The spinless Salpeter equation for two quarks of mass 5 GeV in a hybrid string potential

In the continuum in three dimensions (ħ = c = 1, r in GeV⁻¹), H = 2√(p² + 25) + V(r), with V = √(1.25 + 0.04r²) + 0.05/r. Bound the lowest level E for ℓ = 0, 1 and 3. Gaps are relative to the kinetic energy, without the rest mass.

Bounds are rounded outwards (lower ones down, upper ones up). Gaps come from the printed numbers.

Two local substitutes for the root give lower bounds. One is Herbst's inequality, which in the sector ℓ is |p| ≥ C/r with C = 2Γ(ℓ/2 + 1)²/Γ(ℓ/2 + ½)². It's applied after √(p² + 25) ≥ s|p| + 5√(1 − s²) for any s in [0, 1]. The other uses that the square root is operator monotone: for any φ(r), 25 + p² ≥ M = 25 + φ′ + (2ℓ + 2)φ/r − φ², so H ≥ V + 2√M if M ≥ 0. From above, the root lies below each tangent (25 + p² + μ²)/(2μ), which gives a Schrödinger operator, and Ritz's method can take it exactly in momentum space. All bounds are proved in interval arithmetic. Brackets show the gap to the best bound on the other side.

For ℓ = 0, where the kinetic energy is about 0.0775 (uncertified):
- With C = 2/π and s = 0.079, V + 0.158C/r ≥ 1.25697, with its minimum at r ≈ 1.6, and the mass adds about 9.96875, so E ≥ 11.2257 (123%).
- φ = 2.7r/√(100 + r²) gives M = 25 + 8.1/√(100 + r²) − 7.29r²/(100 + r²) − 2.7r²/(100 + r²)^(3/2) and E ≥ 11.3123 (11%), tightest at r ≈ 2.2.
- φ = 3.1r/√(100 + r²) − 0.0994r/√(0.01 + r²) gives M = 25 − 0.2982/√(0.01 + r²) + 9.3/√(100 + r²) − 0.00988036r²/(0.01 + r²) + 0.61628r²/√(1 + 100.01r² + r⁴) − 9.61r²/(100 + r²) + 0.0994r²/(0.01 + r²)^(3/2) − 3.1r²/(100 + r²)^(3/2) and E ≥ 11.32013 (0.70%), tightest at r ≈ 1.5 and 3.3.
- The best φ solves a Klein–Gordon problem: a validated node count shows 25 + p² ≥ max(11.3206684 − V, 0)²/4, so E ≥ 11.3206684 (0.0067%).
- The nonrelativistic tangent μ = 5 adds 10 to the level of p²/5 + V, at most 1.32117141, so E ≤ 11.3211715 (0.65%).
- The tangent μ = 5.039 adds about 10.00030185 to the level of p²/5.039 + V, at most 1.32056987, so E ≤ 11.3208718 (0.26%).
- The radial function e^(−0.66r) has ⟨V⟩ ≈ 1.26211043 and ⟨p²⟩ = 0.4356, so Jensen's inequality would put its kinetic term below 10.08674378. Its momentum density, ∝ p²/(p² + 0.4356)⁴, gives about 10.08566951, so E ≤ 11.3477800 (35%).
- Polynomials of 4, 6 and 8 terms times e^(−2r) give E ≤ 11.3232737, 11.3207278 and 11.3206736 (1.2 s).
So 11.3206684 ≤ E ≤ 11.3206736, a gap of 0.0067%.

For ℓ = 1, where the kinetic energy is about 0.133 (uncertified):
- With C = π/2 and s = 0.13, V + 0.26C/r ≥ 1.4077, with its minimum at r ≈ 2.4, and the mass adds about 9.9151, so E ≥ 11.322 (76%).
- φ = 2.8r/√(100 + r²) gives M = 25 + 14/√(100 + r²) − 7.84r²/(100 + r²) − 2.8r²/(100 + r²)^(3/2) and E ≥ 11.4188 (3.2%), tightest at r ≈ 2.9.
- φ = 3.12r/√(100 + r²) − 0.119r/(1 + r) gives M = 25 − 0.595/(1 + r) + 15.6/√(100 + r²) + 0.119r/(1 + r)² − 0.014161r²/(1 + r)² + 0.74256r²/((1 + r)√(100 + r²)) − 9.7344r²/(100 + r²) − 3.12r²/(100 + r²)^(3/2) and E ≥ 11.42263 (0.35%), tightest at r ≈ 1.8 and 3.8.
- The best φ gives E ≥ 11.4230937 (0.0039%).
- The nonrelativistic tangent μ = 5 adds 10 to the level of p²/5 + V, at most 1.42431850, so E ≤ 11.4243185 (0.92%).
- The tangent μ = 5.066 adds about 10.00085985 to the level of p²/5.066 + V, at most 1.42258300, so E ≤ 11.4234429 (0.26%).
- The radial function r e^(−0.85r) has ⟨V⟩ ≈ 1.30443930 and ⟨p²⟩ = 0.7225, so Jensen's inequality would put its kinetic term below 10.14347081. Its momentum density, ∝ p⁴/(p² + 0.7225)⁶, gives about 10.14225861, so E ≤ 11.4466980 (18%).
- Polynomials of 4, 6 and 8 terms times r e^(−1.5r) give E ≤ 11.4241467, 11.4231451 and 11.4230989 (1.3 s).
So 11.4230937 ≤ E ≤ 11.4230989, a gap of 0.0039%.

For ℓ = 3, where the kinetic energy is about 0.235 (uncertified):
- With C = 9π/8 and s = 0.2, V + 0.4C/r ≥ 1.7362, with its minimum at r ≈ 3.7, and the mass adds about 9.7980, so E ≥ 11.534 (42%).
- φ = 2.86r/√(100 + r²) gives M = 25 + 25.74/√(100 + r²) − 8.1796r²/(100 + r²) − 2.86r²/(100 + r²)^(3/2) and E ≥ 11.6293 (1.5%), tightest at r ≈ 4.1.
- φ = 4.12r/√(100 + r²) − 13.475r/(100 + r²) gives M = 25 + 37.08/√(100 + r²) − 121.275/(100 + r²) − 16.9744r²/(100 + r²) + 106.914r²/(100 + r²)^(3/2) − 154.625625r²/(100 + r²)² and E ≥ 11.63248 (0.11%), tightest at r ≈ 3.5 and 5.7.
- The best φ gives E ≥ 11.6327435 (0.0028%).
- The nonrelativistic tangent μ = 5 adds 10 to the level of p²/5 + V, at most 1.63607420, so E ≤ 11.6360742 (1.4%).
- The tangent μ = 5.12 adds 10.0028125 to the level of p²/5.12 + V, at most 1.63054410, so E ≤ 11.6333566 (0.26%).
- The radial function r³ e^(−1.1r) has ⟨V⟩ ≈ 1.41576664 and ⟨p²⟩ = 1.21, so Jensen's inequality would put its kinetic term below 10.23914059. Its momentum density, ∝ p⁸/(p² + 1.21)¹⁰, gives about 10.23765477, so E ≤ 11.6534215 (8.8%).
- Polynomials of 4, 6 and 8 terms times r³ e^(−2r) give E ≤ 11.6331783, 11.6327647 and 11.6327501 (1.4 s).
So 11.6327435 ≤ E ≤ 11.6327501, a gap of 0.0028%.

The step from ℓ = 0 to ℓ = 1 is therefore between 0.102420 and 0.102431 GeV.